The mean repulsion in the lowest [3,1]S level of four electrons on a many-valley donor of charge 6, from bounds on energies

In an isotropic effective-mass model, four electrons with spin and valley labels are bound to a fixed charge Z = 6. In the continuum and in effective hartree, H = Σᵢ(pᵢ²/2 − 6/rᵢ) + Σᵢ<ⱼ 1/rᵢⱼ. The sector [3,1]S has an orbital function of Young symmetry [3,1] (three electrons can share an orbital, but not four), L = 0 and even parity, with multiplets at E₁ ≤ E₂ ≤ …. Enclose the mean of A = Σᵢ<ⱼ 1/rᵢⱼ in the exact state at E₁.

Bounds are rounded outwards (lower ones down, upper ones up), with the last percentage rounded down. Widths and that percentage come from the printed numbers.

Let E(s) be the lowest [3,1]S level of H + sA. Using the exact state as a trial function for it gives E(s) ≤ E₁ + s⟨A⟩. So an upper bound on E₁ and a lower bound on E(s) confine ⟨A⟩, from below if s > 0 and from above if s < 0. With 320 Gaussians exp(−Σ aᵢⱼ rᵢ·rⱼ), projected on [3,1]S, E₁ ≤ −45.031594. That state has ⟨A⟩ = 12.013, which isn't a bound. A separate calculation gives E₁ ≥ −45.032 and E₂ ≥ −44.151.

The free step is s = −1, where the sector begins with 1s³2s at −58.5. It gives ⟨A⟩ ≤ 13.469. For comparison, unscreened orbitals (1s³2s) have, in Slater integrals, 3F⁰(1s,1s) + 3F⁰(1s,2s) − G⁰(1s,2s) = (15/8 + 17/27 − 16/729)Z ≈ 2.4827Z = 14.896.

Smaller steps need Temple's inequality, and so a lower bound ρ on the second level of H + sA. For s > 0, A ≥ 0 lets ρ stay at −44.151. For s < 0, H + sA = (1 − |s|)H + |s|(H − A), so ρ = −44.151(1 − |s|) − 58.5|s| will do. We reoptimize the Gaussians for each s, and use the form of the inequality that weights the residual by inverse kinetic energy, in ball arithmetic. The sixth column is the width of E(s)'s enclosure divided by the size of s.
s | ρ | E(s) ≤ | E(s) ≥ | ⟨A⟩ | width per step | seconds
−0.03 | −44.582 | −45.393336 | −45.393908 | ≤ 12.0772 | 0.019 | 150
−0.01 | −44.295 | −45.151876 | −45.152427 | ≤ 12.0833 | 0.055 | 160
−0.003 | −44.195 | −45.067647 | −45.068192 | ≤ 12.200 | 0.18 | 160
0.003 | −44.151 | −44.995568 | −44.996137 | ≥ 11.819 | 0.19 | 160
0.01 | −44.151 | −44.911613 | −44.912258 | ≥ 11.9336 | 0.065 | 150
0.03 | −44.151 | −44.672551 | −44.673524 | ≥ 11.9356 | 0.032 | 140

The best steps are 0.03 and −0.03, so 11.9356 ≤ ⟨A⟩ ≤ 12.0772, a width of 1.2% of 12.013. At s = 0 the same inequality gives E₁ ≥ −45.032149, a width of only 5.6×10⁻⁴. The upper bounds at s = 0 and ±0.03 bend as −1.5s², so a step costs about 1.5|s| + 5.6×10⁻⁴/|s|. That is least at |s| = 0.019, where the two sides add up to 0.12, against the actual 0.14.

With −45.032 ≤ E₁ ≤ −45.031594, the virial theorem 2E₁ = ⟨A⟩ − 6⟨Σ1/rᵢ⟩ puts ⟨Σ1/rᵢ⟩ in [16.999, 17.024], against 19.50 without repulsion. By Jensen's inequality the mean distance between two electrons is at least 6/12.0772 ≥ 0.496, and the trial state's is 1.00. The unscreened 14.896 is at least 23% too high.